Stability against breakup of a biexciton with hole masses 10 and 1 and electron masses 10 and 1.5 in a plane

Four point charges move in a continuous plane, with H = Σ pᵢ²/2mᵢ + Σᵢ<ⱼ qᵢqⱼ/rᵢⱼ and ħ = 1. Particles 1 to 4 have charges +1, −1, −1, +1 and masses 10, 10, 1.5, 1. E is the bottom of the spectrum, at zero total momentum. Labels such as 12 name groups of particles. Is there a bound state, and by how much?

All bounds are rounded outwards (lower ones down, upper ones up). Percentages come from the printed numbers and, except the first trial function's, are rounded down.

By the HVZ theorem the continuum starts at the lowest breakup into two fragments. A trial energy proves binding only against lower bounds on those. A fragment with no attraction counts as 0, and a pair with attraction −g/r and ν = 1/mᵢ + 1/mⱼ has −2g²/ν. Triples are bounded below by a verified local energy (Barta) or by their pairs. Upper bounds come from Gaussians or from their own breakups. Rounded outwards:
12: g = 1, ν = 0.2, energy −10
13: g = 1, ν = 23/30, energy [−2.608696, −2.608695]
24: g = 1, ν = 1.1, energy [−1.818182, −1.818181]
34: g = 1, ν = 5/3, energy −1.2
123: [−10.015760, −10.000000], not shown to be below its pair 12
124: [−10.014000, −10.000000], not shown to be below its pair 12
134: [−2.621440, −2.609094], at least 0.015% below its pair 13
234: [−1.866140, −1.856238], at least 2.0% below its pair 24

The breakups are:
fragments | their charges | energy
12 + 34 | 0, 0 | −11.2
124 + 3 | +1, −1 | [−10.014000, −10.000000]
123 + 4 | −1, +1 | [−10.015760, −10.000000]
13 + 24 | 0, 0 | [−4.426878, −4.426876]
134 + 2 | +1, −1 | [−2.621440, −2.609094]
234 + 1 | −1, +1 | [−1.866140, −1.856238]
14 + 23 | +2, −2 | 0
The lowest is 12 + 34.

A first trial function is exp(−Σ aᵢⱼrᵢⱼ²), with a₁₂ = 39, a₁₃ = 0.018, a₂₄ = 0.0087, a₃₄ = 0.56 and the rest zero. Its kinetic energy is Σaν ≈ (39 × 0.2 + 0.018 × 23/30 + 0.0087 × 1.1 + 0.56 × 5/3) ≈ 8.76. Each ⟨1/r⟩ is √(2π/Ω), where Ω is the pair's resistance in a network of conductances aᵢⱼ: Ω₁₂ = 0.02564, Ω₁₃ = 37.64, Ω₁₄ = 38.26, Ω₂₃ = 37.65, Ω₂₄ = 38.27, Ω₃₄ = 1.767. The potential energy is −15.65 − 0.4086 + 0.4052 + 0.4085 − 0.4052 − 1.886 ≈ −17.54. The total, about −8.78, is 22% short of −11.200000.

Sums of such Gaussians, with every aᵢⱼ locally optimized as a random search adds terms, under a growing cap on their widths, give in ball arithmetic the upper bounds U. Margins are relative, and rounded down.
Gaussians | U | margin below −11.200000 | seconds
1 | −8.7881 | −21.6% | 0.08
3 | −10.8018 | −3.56% | 0.3
8 | −11.1430 | −0.509% | 0.8
20 | −11.195995 | −0.0358% | 1.7
60 | −11.199634 | −0.00327% | 3.4
200 | −11.199981 | −1.70×10⁻⁴% | 12

The best U stays 1.9×10⁻⁵ above the fragments' upper bound, with ⟨r₁₄⟩ = 36 in the last trial state. So no binding is found, though these bounds don't exclude it. A separate splitting of H into triples gives E ≥ −11.371, so the binding energy is at most 0.171.